From density inequalities to an energy bound: Gd⁴⁵⁺

Gd⁴⁵⁺ (potassium-like gadolinium) has 19 electrons and a fixed nucleus, with H = Σᵢ(−½∇ᵢ² − 64/rᵢ) + W (continuum, nonrelativistic, atomic units), where W sums 1/rᵢⱼ over 171 pairs. A state with density ρ has kinetic energy T ≥ K∫ρ^(5/3) with K = 2.235 (Lieb–Thirring, with Frank, Hundertmark, Jex and Nam's constant), and ⟨W⟩ ≥ D(ρ) − C∫ρ^(4/3) with C = 1.68 (Lieb–Oxford), where D is the Hartree energy. Use them to bound Gd⁴⁵⁺'s lowest energy E.

Bounds are rounded outwards (lower ones down, upper ones up). Gaps and percentages come from the printed numbers.

The Hartree–Fock determinant [Ar] 3d ²D gives E ≤ −9051. It has T = 9051 against K∫ρ^(5/3) = 6567, and a repulsion 143 below its Hartree energy against the allowance C∫ρ^(4/3) = 304 (ρ spherically averaged). So Lieb–Thirring gives away 2484, or 27% of T, and Lieb–Oxford 161.

Without W, Lieb–Thirring gives E ≥ −1.471 × 64² × 19^(1/3) ≥ −16078, where the exact shells give −64²(2/2 + 8/8 + 9/18) ≥ −10240. To keep W, use D(ρ) ≥ ∫Vρ − D(σ), which drops D(ρ − σ) ≥ 0. Here σ is a sum of Gaussians of charges q and radii a, with the potential V = Σq erf(r/a)/r. Then E ≥ 19μ − D(σ) + ∫min[Kρ^(5/3) − Cρ^(4/3) − (64/r − V + μ)ρ], minimized over ρ at each point. With (q, a) = (0.19, 0.0028), (1.2, 0.013), (4.6, 0.041), (13.1, 0.11) and μ = −170, E ≥ −14609. That is still 4369 below the bare shells.

Instead, apply Lieb–Thirring only to a share ε of T, just to tame the concave term, and keep the rest exact. As f(ρ) = εKρ^(5/3) − Cρ^(4/3) ≥ −C²ρ/(4εK), that costs about εT + 19C²/(4εK) = 9051ε + 6.00/ε, which suggests ε ≈ 0.026. The full bound is best at ε = 0.025, which leaves 19 electrons in h = −0.4875∇² − 64/r + V − C²/(0.1K), a shift of about 12.6. Then (q, a) = (1.3, 0.014), (6.6, 0.058), (11.2, 0.19) gives D(σ) ≤ 1279.54 (the unrounded sum of self-energies near 48.2, 300, 263 and cross terms near 162, 86.2, 420) and, per electron, the lower bounds 1s² −1864.78, 2s² −386.46, 2p⁶ −372.97, 3s² −155.76, 3p⁶ −150.67, 3d −142.64, so E ≥ −8098.48 − 1279.54 ≥ −9379.

A better line under f is a tangent to its convex envelope g, taken at the local value of σ: f(ρ) ≥ g(σ) + g′(σ)(ρ − σ). For ε = 0.034, g = f above ρ = (C/(2εK))³ = 1351, where the determinant has about 6.1 electrons. Now h = −0.483∇² − 64/r + V + g′(σ), with (q, a) = (0.16, 0.007), (1.2, 0.016), (6.6, 0.059), (11.1, 0.19). The tables give its terms at a few radii (adding V's parts as rounded), and then its filled levels beside the unscreened ones.

r | σ | V | g′(σ)
0.01 | 52400 | 15 + 75 + 125 + 66 = 281 | 93.5
0.02 | 16500 | 8 + 55 + 122 + 66 = 251 | 25.1
0.05 | 3090 | 3 + 24 + 102 + 64 = 193 | −5.76
0.1 | 547 | 2 + 12 + 65 + 60 = 139 | −9.29
0.2 | 96 | 0.8 + 6.0 + 33.0 + 47.9 = 87.7 | −9.29
0.5 | 0.286 | 0.3 + 2.4 + 13.2 + 22.2 = 38.1 | −9.29

subshell | electrons | −64²/(1.932n²) | determinant's orbital energy | level ≥
1s | 2 | −2120 | −1848 | −1832.35
2s | 2 | −530 | −380 | −383.03
2p | 6 | −530 | −367 | −371.64
3s | 2 | −236 | −147 | −153.04
3p | 6 | −236 | −141 | −148.45
3d | 1 | −236 | −134 | −140.84

With D(σ) ≤ 1274.14 (the unrounded sum of self-energies near 1.46, 35.9, 295, 259 and cross terms near 12.4, 20.1, 10.5, 146, 78.8, 416) and ∫[σg′(σ) − g(σ)] ≤ 65.76, E ≥ −7998.22 − 1274.14 − 65.76 ≥ −9339. Other shares, with σ refitted, give:

ε | constant shift: E ≥ | tangent: E ≥ | gain
0.009 | −9657 | −9657 | none
0.02 | −9392 | −9377 | 15
0.07 | −9666 | −9401 | 265
0.1 | −9960 | −9479 | 481

Evaluating each step in the determinant splits the gap (uncertified):

step | constant, ε = 0.025 | tangent, ε = 0.034
Lieb–Oxford | 161.0 | 161.0
Lieb–Thirring on εT | 62.1 | 84.5
replacing f by a line | 100.1 | 38.3
D(ρ − σ) | 0.3 | 0.1
the rest (orbital relaxation, mesh and rounding) | 4.5 | 4.1

The pointwise, constant and tangent bounds miss the determinant by 61%, 3.6% and 3.2% of its energy. In the last, Lieb–Oxford causes 56% of the gap. The bound −9339 closes 76% of the bare shells' gap. Onsager's smearing, which needs no share of T, gives the best bound, E ≥ −9180. The pointwise, constant and tangent bounds took 1, 1 and 4 seconds, but the constant one started from the σ of Onsager's bound, which took 3.